Ground-state bootstrap of an anharmonic well in a magnetic field

A spinless particle of unit mass and charge moves in ℝ³, with ħ = 1, in a uniform field B = 4 along z. H = ½(p − A)² + V, with A = ½B(−y, x, 0) and
  V = −(x² + y² + z²) + (x² + y² + z²)².
Bound the ground energy E₀ on both sides.

Bounds, including those on V and trial energies, are rounded outwards (lower ones down, upper ones up). Widths, growth factors and percentages come from the printed numbers, and keep two significant digits.

Expanded,
  H = 0.5p_x² + 0.5p_y² + 0.5p_z² − 2xp_y + 2yp_x + x⁴ + 2x²y² + 2x²z² + y⁴ + 2y²z² + z⁴ + x² + y² − z².
Means are averaged over the symmetries z → −z; (x, y) → (−x, −y); y → −y with complex conjugation; (x, y) → (y, −x). H also conserves xp_y − yp_x. The equations of motion are
  i[H, x] = p_x + 2y
  i[H, y] = p_y − 2x
  i[H, z] = p_z
  i[H, p_x] = 2p_y − 4x³ − 4xy² − 4xz² − 2x
  i[H, p_y] = −2p_x − 4x²y − 4y³ − 4yz² − 2y
  i[H, p_z] = −4x²z − 4y²z − 4z³ + 2z
and stationarity gives
  O = xp_x: ⟨p_x²⟩ + 2⟨xp_y⟩ + 2⟨yp_x⟩ − 4⟨x⁴⟩ − 4⟨x²y²⟩ − 4⟨x²z²⟩ − 2⟨x²⟩ = 0
  O = yp_y: ⟨p_y²⟩ − 2⟨xp_y⟩ − 2⟨yp_x⟩ − 4⟨x²y²⟩ − 4⟨y⁴⟩ − 4⟨y²z²⟩ − 2⟨y²⟩ = 0
  O = zp_z: ⟨p_z²⟩ − 4⟨x²z²⟩ − 4⟨y²z²⟩ − 4⟨z⁴⟩ + 2⟨z²⟩ = 0
No operator lowers the ground energy, so ⟨O†[H, O]⟩ ≥ 0:
  O = x − iy: −⟨xp_y⟩ + ⟨yp_x⟩ + 2⟨x²⟩ + 2⟨y²⟩ + 1 ≥ 0
  O = p_x + ip_y: −2⟨p_x²⟩ − 2⟨p_y²⟩ + 4⟨x³p_y⟩ − 4⟨x²yp_x⟩ + 4⟨xy²p_y⟩ + 4⟨xz²p_y⟩ − 4⟨y³p_x⟩ − 4⟨yz²p_x⟩ + 2⟨xp_y⟩ − 2⟨yp_x⟩ + 8⟨x²⟩ + 8⟨y²⟩ + 4⟨z²⟩ + 2 ≥ 0
  O = p_x − ip_y: 2⟨p_x²⟩ + 2⟨p_y²⟩ − 4⟨x³p_y⟩ + 4⟨x²yp_x⟩ − 4⟨xy²p_y⟩ − 4⟨xz²p_y⟩ + 4⟨y³p_x⟩ + 4⟨yz²p_x⟩ − 2⟨xp_y⟩ + 2⟨yp_x⟩ + 8⟨x²⟩ + 8⟨y²⟩ + 4⟨z²⟩ + 2 ≥ 0
  O = p_x − ix: −⟨p_x²⟩ + 2⟨xp_y⟩ − 2⟨yp_x⟩ − 4⟨x⁴⟩ − 4⟨x²y²⟩ − 4⟨x²z²⟩ + 4⟨x²⟩ + 2⟨y²⟩ + 2⟨z²⟩ + 1.5 ≥ 0
  O = p_z − iz: −⟨p_z²⟩ − 4⟨x²z²⟩ − 4⟨y²z²⟩ − 4⟨z⁴⟩ + 2⟨x²⟩ + 2⟨y²⟩ + 8⟨z²⟩ − 0.5 ≥ 0
Products of x and p are Weyl-ordered.

The lowest Landau level and V ≥ −0.251, which a sum of squares proves, give E₀ ≥ 1.749. With mixed moments, H equals 2.16 + Σ v†Gv, where the positive pivots of G's Gaussian elimination show that it is a sum of squares:
  v = (x² + y² + z², 1), G = [1, −0.854; −0.854, 0.753], pivots ≈ 1.0, 0.024
    v†Gv = x⁴ + 2x²y² + 2x²z² + y⁴ + 2y²z² + z⁴ − 1.708x² − 1.708y² − 1.708z² + 0.753
  v = (p_y, ip_x, iy, x), G = [0.5, −0.43, −1.16, −1; −0.43, 0.5, 1, 1.16; −1.16, 1, 2.708, 2.33; −1, 1.16, 2.33, 2.708], pivots ≈ 0.50, 0.13, 0.017, 0.016
    v†Gv = 0.5p_x² + 0.5p_y² − 2xp_y + 2yp_x + 2.708x² + 2.708y² − 2.32
  v = (ip_z, z), G = [0.5, 0.593; 0.593, 0.708], pivots ≈ 0.50, 0.0047
    v†Gv = 0.5p_z² + 0.708z² − 0.593
So E₀ ≥ 2.16.

By themselves, squares O†O with O above weight 2 add nothing, since their leading terms can't cancel. They count in the rows that impose both ⟨O†O⟩ ≥ 0 and ⟨O†[H, O]⟩ ≥ 0. The weights are 1 for x, y and z and 2 for each momentum. The table has the least and greatest ⟨H⟩ that the constraints allow, for all O up to a weight, from exactly checked semidefinite duals. The width between them is relative to E₀ − min V ≈ 2.81.

constraints | free moments | lower | upper | width | seconds
squares only | 9 | 2.19 | none | — | 0.04
both, weight 2 | 9 | 2.19 | 3.01 | 0.29 | 0.08
both, weight 3 | 22 | 2.5585 | 2.624 | 0.023 | 0.2
both, weight 4 | 44 | 2.562258 | 2.56249 | 8.3×10⁻⁵ | 0.8
both, weight 5 | 83 | 2.56227235 | 2.56227246 | 3.9×10⁻⁸ | 5

A trial state with 24 oscillator states a mode gives E₀ ≤ 2.56227237. With constraints left out at weight 4, each bound's distance from the opposite end of the best interval, [2.56227235, 2.56227237], grows by the factor in brackets:

restriction | lower | upper
momenta appear in no product | 2.511 (×3600) | 3.00 (×2000)
no product of two momenta | 2.56211 (×11) | 2.56282 (×2.5)
no O above weight 2 mixes variables | 2.525 (×2600) | 2.70 (×630)
⟨O†[H, O]⟩ ≥ 0 only to weight 3, stationarity kept | 2.5585 (×260) | 2.624 (×280)
⟨O†O⟩ only to weight 3 | 2.56150 (×54) | 2.573 (×49)

With ⟨H⟩ at most the trial state's energy, the constraints bound other means, beside uncertified values.

mean of | certified at weight 4 | an optimum with squares only
L = xp_y − yp_x | [−0.00001, 0.00003] | 0 within 10⁻⁴
x² + y² | [0.40269, 0.40274] | 0.43
(x² + y²)² | [0.31007, 0.31012] | 0.26

The trial states (x + iy)ᵐ exp(−(x² + y²)/4v − z²/1.08) have energies
  m = 0: 0.25/v + 111149/270000 + 3.08v + 8v² ≤ 2.598 at v = 0.2
  m = 1: 0.5/v − 428851/270000 + 6.16v + 24v² ≤ 3.076 at v = 0.18
At B = 0, weight 4 and a trial state put the ground energy in [1.612731, 1.612737], so the diamagnetic shift is in [0.94953535, 0.94954137]. Keeping the zero-field state adds B²⟨x² + y²⟩/8 ≈ 1.140, which is 20% above the shift's upper bound. In other fields, at weight 4:

B | E₀ | ⟨xp_y − yp_x⟩
2 | [1.88314, 1.88354] | [−0.0001, 0.0002]
6 | [3.43556, 3.43590] | [−0.0001, 0.0001]
8 | [4.38286, 4.38341] | [−0.0001, 0.0001]